Two-electron density-matrix bounds for singlet H₂BAl with Al–B at 4.5 Å, (8e, 10o)

The model geometry, chosen for the singlet, is planar C2v, with these bond lengths in Å: Al–B 2.24; each B–H 1.22. Angle: H1–B–H2 113°. From there Al–B is set to 4.5 Å, the pieces moving rigidly. H is the Coulomb Hamiltonian of 8 electrons in the 10 natural orbitals of a ¹A₁ CASSCF/cc-pVDZ solution, with 6 inner orbitals (4 a₁, 1 b₁, 1 b₂) kept full. This finite model is defined by its integrals in double precision, and its lower bounds say nothing about the continuum.

Orbitals (C2v labels; main atomic weights):
1 (a₁): σ(B–H); H 1s 48%, B 2s 43%
2 (b₂): σ(B–H); H 1s 50%, B 2p 49%
3 (a₁): Al 3s
4 (a₁): σ(Al–B); Al 3p 46%, B 2p 39%
5 (a₁): σ*(Al–B); Al 3p 53%, B 2p 32%
6 (b₁): Al 3pπ
7 (b₂): Al 3p
8 (b₂): σ*(B–H); H 1s 49%, B 2p 47%
9 (a₁): σ*(B–H); H 1s 48%, B 2s 29%
10 (b₁): B 2pπ

The determinant Φ with occupations |2222000000⟩ lies at −267.5443 hartree. E is H's lowest singlet eigenvalue, in millihartree (mEh) from there, and −E will be called the correlation energy. How closely does each positivity condition bound E, and what does it forbid?

Energy bounds are rounded outwards (lower ones down, upper ones up). The gaps and percentages that follow come from the printed numbers, and are rounded down where marked ≥.

⟨H⟩ is linear in the one- and two-electron density matrices (the moments), so its minimum under conditions that every state obeys is a lower bound, here certified in interval arithmetic. The minimizing moments are called the optimum. With annihilators a, occupations n = a†a and their total N, ⟨B†B⟩ ≥ 0 for any linear combination B of monomials aa (D), a†a† (Q) or a†a (G). For aaa (T1) or a†aa (T2), the three-electron terms cancel in ⟨B†B + BB†⟩ ≥ 0. The moments are spin-invariant, and obey the sum rules ⟨X(N − 8)⟩ = ⟨XS_z⟩ = 0 for X = 1 or a†a. So the 8 electrons form 10 singlet and 18 triplet pairs, and the 12 holes 21 and 45. The 821 distinct moments fill blocks of these sizes.
operators | A₁ | A₂ | B₁ | B₂
D, Q, spin 0 | 24 | 6 | 10 | 15
D, Q, spin 1 | 14 | 6 | 10 | 15
G, spin 0 | 38 | 12 | 20 | 30
G, spin 1 | 38 | 12 | 20 | 30
T1, spin 1/2 | 105 | 60 | 70 | 95
T1, spin 3/2 | 30 | 30 | 26 | 34
T2, spin 1/2 | 320 | 180 | 212 | 288
T2, spin 3/2 | 135 | 90 | 96 | 129

H couples Φ by V = 125 mEh to a function with occupations |2220200000⟩ that lies Δ = 126 above it, so those two alone reach about Δ/2 − √(V² + Δ²/4) = −77. Full CI (3,644 ¹A₁ functions) gives a state Ψ with the leading weights |2222000000⟩ 0.684, |2220200000⟩ 0.245, |2202020000⟩ 0.015, |2202002000⟩ 0.015, |2200220000⟩ 0.0055, |2200202000⟩ 0.0055 and occupations 1.976, 1.976, 1.911, 1.467, 0.529, 0.047, 0.047, 0.019, 0.018, 0.010. Ψ proves E ≤ −138.974 and is numerically exact, so a lower bound's gap to that is its own slack. Among cheaper upper bounds, CISD (105 functions) gives −120.0, CISDT (481 functions) gives −121.5 and CISDTQ (1,451 functions) gives −138.20.

In the ladder, Pauli caps each spin orbital at one electron. An eigenvalue is the least value of a condition's mean square over B with coefficients of norm 1, and the last column has those below −10⁻⁵ of the next two conditions, at each optimum.
conditions | E ≥ | gap | gap over −E | seconds | eigenvalues
D | −3845 | 3706.026 | 2667% | 0.3 | Q −3.0, G −12
D+Pauli | −2993 | 2854.026 | 2054% | 0.4 | Q −1.0, G −6.0
DQ | −1874 | 1735.026 | 1248% | 0.5 | G −3.0, T1 −0.50
DG | −166.2 | 27.226 | 20% | 0.8 | Q −0.086, T1 −0.092
DQG | −153.72 | 14.746 | 11% | 0.9 | T1 −0.015, T2 −0.028
DQG+T1 | −145.79 | 6.816 | 4.9% | 2.1 | T2 −0.015
DQG+T2 | −139.236 | 0.262 | 0.19% | 14 | T1 −0.00037
DQG+T1+T2 | −139.222 | 0.248 | 0.18% | 16 | –

D alone lets orbital 3 [Al 3s] hold 3.97 electrons, and Pauli closes 23% of the D gap.

The D+Pauli optimum violates Q, for example on orbital 7 [Al 3p]. For B = a†₇↑a†₇↓, B†B = (1−n₇↑)(1−n₇↓) = 1 − n₇↑ − n₇↓ + n₇↑n₇↓ has the mean 0.977 in Ψ, but −0.996 in that optimum. In all, Q closes 39% of the D+Pauli gap. Imposing this inequality alone gives E ≥ −2978, or 1.3% of the gain from Q.

The DQ optimum violates G, for example on orbitals 6 [Al 3pπ] and 10 [B 2pπ]. For B = a†₁₀↑a₆↓, B†B = n₆↓(1−n₁₀↑) = n₆↓ − n₆↓n₁₀↑ has the mean 0.023 in Ψ, but −1.500 in that optimum. In all, G closes 99.2% of the DQ gap. Imposing this inequality alone gives E ≥ −1855, or 1.1% of the gain from G. All of G on these 2 orbitals gives E ≥ −1845, or 1.7% of that gain.

The DG optimum violates Q, for example on orbitals 3 [Al 3s], 4 [σ(Al–B)] and 5 [σ*(Al–B)]. Take B₁ = a†₃↑a†₃↓ and B₂ = a†₄↑a†₅↓.
rounded mean of | Ψ | DG
B₁†B₁ = (1−n₃↑)(1−n₃↓) = 1 − n₃↑ − n₃↓ + n₃↑n₃↓ | 0.042 | 0.057
B₂†B₂ = (1−n₄↑)(1−n₅↓) = 1 − n₄↑ − n₅↓ + n₄↑n₅↓ | 0.004 | 0.029
B₁†B₂ = a₃↓a₃↑a†₄↑a†₅↓ = a†₄↑a†₅↓a₃↓a₃↑ | 0.000 | 0.070
In the last column the cross term's size exceeds the Cauchy–Schwarz limit √(0.057×0.029) = 0.041. For B = B₁ − B₂, ⟨B†B⟩ = 0.057 + 0.029 − 2×0.070 = −0.054, against 0.046 in Ψ. In all, Q closes 46% of the DG gap. Imposing this 2×2 block alone gives E ≥ −166.0, or 1.6% of the gain from Q. All of Q on these 3 orbitals gives E ≥ −164.3, or 15% of that gain.

The DQG optimum violates T1, for example on orbitals 3 [Al 3s], 4 [σ(Al–B)] and 5 [σ*(Al–B)]. Take B₁ = a₅↓a₅↑a₄↑, B₂ = a₅↑a₄↓a₄↑ and B₃ = a₅↑a₄↑a₃↓ (braces are anticommutators).
rounded mean of | Ψ | DQG
{B₁†, B₁} = n₄↑n₅↑n₅↓ + (1−n₄↑)(1−n₅↑)(1−n₅↓) = 1 − n₄↑ − n₅↑ − n₅↓ + n₄↑n₅↑ + n₄↑n₅↓ + n₅↑n₅↓ | 0.004 | 0.009
{B₂†, B₂} = n₄↑n₄↓n₅↑ + (1−n₄↑)(1−n₄↓)(1−n₅↑) | 0.002 | 0.004
{B₃†, B₃} = n₃↓n₄↑n₅↑ + (1−n₃↓)(1−n₄↑)(1−n₅↑) | 0.004 | 0.003
{B₁†, B₂} = −[n₄↑n₅↑ − (1−n₄↑)(1−n₅↑)]a†₅↓a₄↓ = (1 − n₄↑ − n₅↑)a†₅↓a₄↓ | 0.000 | 0.008
{B₁†, B₃} = [n₄↑n₅↑ − (1−n₄↑)(1−n₅↑)]a†₅↓a₃↓ = −(1 − n₄↑ − n₅↑)a†₅↓a₃↓ | 0.000 | 0.006
{B₂†, B₃} = −[n₄↑n₅↑ − (1−n₄↑)(1−n₅↑)]a†₄↓a₃↓ = (1 − n₄↑ − n₅↑)a†₄↓a₃↓ | −0.001 | −0.004
For B = B₁ − B₂ − B₃, the last column gives ⟨B†B + BB†⟩ = 0.009 + 0.004 + 0.003 − 2×0.008 − 2×0.006 − 2×0.004 = −0.020, against 0.008 in Ψ. In all, T1 closes 54% of the DQG gap. Imposing this 3×3 block alone gives E ≥ −153.62, or 1.3% of the gain from T1. All of T1 on these 3 orbitals gives E ≥ −153.57, or 1.9% of that gain.

The DQG optimum violates T2, for example on orbitals 3 [Al 3s], 4 [σ(Al–B)] and 5 [σ*(Al–B)]. Take B₁ = a†₃↓a₅↑a₃↑ and B₂ = a†₃↓a₄↑a₃↑.
rounded mean of | Ψ | DQG
{B₁†, B₁} = n₃↑(1−n₃↓)n₅↑ + (1−n₃↑)n₃↓(1−n₅↑) = n₃↓ − n₃↑n₃↓ + n₃↑n₅↑ − n₃↓n₅↑ | 0.002 | 0.003
{B₂†, B₂} = n₃↑(1−n₃↓)n₄↑ + (1−n₃↑)n₃↓(1−n₄↑) | 0.001 | 0.000
{B₁†, B₂} = [n₃↑(1−n₃↓) − (1−n₃↑)n₃↓]a†₅↑a₄↑ = (n₃↑ − n₃↓)a†₅↑a₄↑ | −0.001 | −0.011
In the last column B₂ has a mean square of about zero, which by Cauchy–Schwarz leaves no room for such a cross term. For B = B₁ + B₂, ⟨B†B + BB†⟩ = 0.003 + 0.000 − 2×0.011 = −0.019, against 0.001 in Ψ. In all, T2 closes 98% of the DQG gap. Imposing this 2×2 block alone gives E ≥ −153.25, or 3.2% of the gain from T2. All of T2 on these 3 orbitals gives E ≥ −152.41, or 9.0% of that gain.

T2 closes 96% of the DQG+T1 gap. Its eigenvalue −0.015 at that optimum belongs to B = 0.53 a†₃↓a₅↓a₃↑ − 0.45 a†₃↓a₄↓a₃↑ + 0.27 n₃↓a₅↑ − 0.25 n₃↑a₅↑ − 0.24 n₃↓a₄↑ + …

The optima's moments, here and above, are uncertified. In this selection, n with no arrow counts both spins, and S is an orbital's spin.
rounded mean of | Ψ | DQG+T1+T2 | DQG+T1 | DQG | DQ
n₁ | 1.976 | 1.976 | 1.974 | 1.968 | 0.969
n₂ | 1.976 | 1.976 | 1.968 | 1.966 | 0.967
n₃ | 1.911 | 1.910 | 1.900 | 1.890 | 1.000
n₄ | 1.467 | 1.467 | 1.456 | 1.452 | 1.000
n₅ | 0.529 | 0.529 | 0.520 | 0.515 | 1.000
n₆ | 0.047 | 0.047 | 0.061 | 0.062 | 1.000
n₇ | 0.047 | 0.047 | 0.061 | 0.063 | 1.000
n₈ | 0.019 | 0.020 | 0.022 | 0.026 | 0.033
n₉ | 0.018 | 0.018 | 0.020 | 0.025 | 0.031
n₁₀ | 0.010 | 0.011 | 0.018 | 0.034 | 1.000
a†₅↑a†₅↓a₄↓a₄↑ | −0.436 | −0.435 | −0.422 | −0.414 | −0.676
a†₆↑a†₆↓a₃↓a₃↑ | −0.141 | −0.141 | −0.149 | −0.154 | 0.000
a†₇↑a†₇↓a₃↓a₃↑ | −0.140 | −0.140 | −0.149 | −0.154 | 0.000
S₁·S₂ | −0.006 | −0.006 | −0.004 | −0.003 | 0.000
S₈·S₉ | −0.005 | −0.005 | −0.006 | −0.004 | 0.000

So −139.222 ≤ E ≤ −138.974. CISD provably holds at least 120.0/153.72 ≥ 78.0% of the correlation energy by DQG, and 120.0/139.222 ≥ 86.1% by DQG+T1+T2.